Weighted clusters for a compass-type model on the dice lattice, K = (−1, −1)

Spins 1/2 with Pauli matrices σ = (X, Y, Z) sit on the infinite dice lattice (the dual of the tiling 3.6.3.6). Its 2D cell has three sites (A, B1, B2), and B1(1,0) is B1 shifted by (1,0) cells. Each cell's six bonds form two symmetry classes:
class 1, K₁ = −1: x-bonds A–B1, A–B2 (making three-site paths)
class 2, K₂ = −1: y-bonds A–B1(1,0), A–B2(0,−1); z-bonds A–B1(0,1), A–B2(−1,0) (making one-dimensional strands)
H = Σ K σᵞᵢσᵞⱼ counts each bond once. Here γ is the bond's own axis. Bound the ground-state energy per site, e.

Bounds are rounded outwards (lower ones down, upper ones up). Gaps and percentages come from the printed numbers.

Let k₁, k₂ be the means of ⟨σᵞσᵞ⟩ over each class. Then e = −(2/3)k₁ − (4/3)k₂. A symmetry that permutes the bonds' axes permutes X, Y and Z with them, by a rotation that includes time reversal if the permutation is odd. A site's half of its bonds splits by axis into anticommuting sums, with norms (1, 1, 1) at A and (0.5, 0.5, 0.5) at B1. Their squares add, so e ≥ −(1/3)√(1² + 1² + 1²) − (2/3)√(0.5² + 0.5² + 0.5²) ≥ −1.1548.

Any state bounds e from above. These repeat a unit along the given cell vectors, perhaps with commuting or disjoint gates on top, so that interval arithmetic can evaluate them on the infinite lattice.
optimized unit | repeated by | e ≤
three unentangled spins | (1,0) (0,1) | −0.6666
three spins with 6 commuting gates exp(−iθSᶻSᶻ), one a bond, in local axes | (1,0) (0,1) | −0.8672
one 15-site cluster | (2,−3) (1,1) | −0.8560
one 15-site cluster joined by three 4-site and one 3-site gate | (2,−1) (1,−3) | −0.8995

For Anderson's cluster bound, spread one cell's total couplings, −2 for k₁ and −4 for k₂, over the matching terms in a cluster, to make an operator W. Averaged over its symmetry copies, ⟨W⟩ = 3e in the ground state, so e ≥ λ/3 for its lowest eigenvalue λ. The weights can be tuned, and other terms added with weights that cancel over equivalent places, since neither changes that average. These are six of 48 clusters tried with tuned weights, each the best trade-off of bound and simplicity in its size range, except V, picked as a weaker contrast:
I, A with three of its six neighbours: A, B1, B2(−1,0), B2(0,−1)
II, a class-2 bond with five of its seven neighbours: A, B1(1,0), B2(0,−1), A(1,−1), B2, A(1,0), B1(0,1)
III, a class-2 bond with six of its seven neighbours and one further site: A, B1(1,0), B2(0,−1), A(1,−1), B2, A(1,0), B1(0,1), B1, A(0,1)
IV, a class-2 bond with its seven neighbours and two further sites: A, B1(1,0), B2(0,−1), A(1,−1), B2, A(1,0), B1(0,1), B1, B2(−1,0), A(0,1), A(−1,0)
V, A with its six neighbours and four further sites: A, B1, B2, B1(1,0), B1(0,1), B2(−1,0), B2(0,−1), A(1,0), A(−1,0), A(0,1), A(0,−1)
VI, A with its six neighbours and six further sites: A, B1, B2, B1(1,0), B1(0,1), B2(−1,0), B2(0,−1), A(1,−1), A(−1,1), A(1,0), A(−1,0), A(0,1), A(0,−1)

The table has certified lower bounds on e, with the number of free weights in brackets. The gap is from a row's best bound to the best trial state's energy, relative to that energy's magnitude, 0.8995.
cluster | sites | bonds by class | equal weights | tuned weights | added pair terms | added four-site terms | gap | seconds
I | 4 | 1+2 | −1.1548 | none free | −1.1548 (1) | none free | 28% | 0.1
II | 7 | 2+6 | −1.2305 | −1.0943 (6) | −1.0943 (35) | not run | 22% | 0.6
III | 9 | 4+7 | −1.1833 | −1.0556 (9) | −1.0529 (70) | not run | 17% | 4
IV | 11 | 5+9 | −1.1785 | −1.0428 (12) | −1.0157 (123) | not run | 13% | 29
V | 11 | 6+8 | −1.1515 | −1.0632 (2) | −1.0093 (11) | not run | 12% | 2
VI | 13 | 6+12 | −1.0972 | −1.0197 (3) | −1.0019 (24) | not run | 11% | 35
On VI, tuned weights close 39% of the gap from −1.0972 and added pair terms 9.0%.

Number the sites of VI from 1 to 13. Each row's terms share its weight evenly.
for | terms | equal weight | mean in a ground state of that W | tuned weight
k₁ | 1–2, 1–3 | −2/3 | 0.460 | −1.4
k₁ | 4–10, 5–12, 6–11, 7–13 | −4/3 | 0.564 | −0.6
k₂ | 1–4, 1–5, 1–6, 1–7 | −4/3 | 0.401 | −2.8
k₂ | 2–11, 2–13, 3–10, 3–12 | −4/3 | 0.592 | −0.6
k₂ | 4–8, 5–9, 6–9, 7–8 | −4/3 | 0.682 | −0.6
Equal weights let k₂ be 0.401 on 1–4 but 0.682 on the equivalent 4–8. Tuning gives these two terms the weights −0.70 and −0.15, and both means become 0.511 in a mixture of the tuned W's lowest states. With these rounded weights, interval Cholesky factorization proves W ≥ −3.0600, so e ≥ −1.0200. The table's −1.0197 comes from a separate certificate, with the weights tuned to seven decimals.

That optimum still tells apart operators that the lattice makes equivalent. Added terms equalize the set below, the best of up to four tried, using one of the 21 further free weights.
added terms | mean beforehand | weight
Y₄Y₇, Z₅Z₆ | 0.605 | 0.4
Y₅Y₆, Z₄Z₇ | 0.350 | −0.4
The five earlier weights are now −1.4, −0.6, −3.1, −0.7, −0.2. With this rounding, W ≥ −3.0062, so e ≥ −1.0021, a gain of 0.0179. The table's −1.0019 comes from a separate certificate, with all 24 free weights tuned to seven decimals.

The best lower bound is the table's entry for VI with added pair terms, whose certificate isn't printed. So −1.0019 ≤ e ≤ −0.8995, which is 0.2329 to 0.3353 below the unentangled state's −0.6666. Diagonalizing 12 sites with periods (2,−2) (1,1) gives an uncertified −0.9219.
uncertified mean | optimum of cluster VI | best trial state | difference × coefficient in e
k₁ | 0.5140 | 0.3489 | 0.1101
k₂ | 0.4944 | 0.5002 | −0.0077
The last column adds up to 0.1024, which is cluster VI's gap.

Retuning cluster IV, without added terms, at other values of K₂ gives these bounds, beside its uncertified means:
K₂ | e ≥ | k₁ | k₂
−1.75 | −1.6422 | 0.26 | 0.63
−1.5 | −1.4347 | 0.31 | 0.61
−1.25 | −1.2333 | 0.37 | 0.59
−0.75 | −0.8740 | 0.63 | 0.46
−0.5 | −0.7480 | 0.83 | 0.29
0 | −0.6667 | 1.00 | 0.00
Used as a trial state at another K₂, the original ground state has energy e + ((4/3)k₂)(K₂ + 1), which can't be below that row's bound. Since e ≤ −0.8995, K₂ = −0.5 gives k₂ ≥ (−0.7480 + 0.8995)/(2/3) ≥ 0.227 and K₂ = −1.75 gives k₂ ≤ (−1.6422 + 0.8995)/(−1) ≤ 0.743.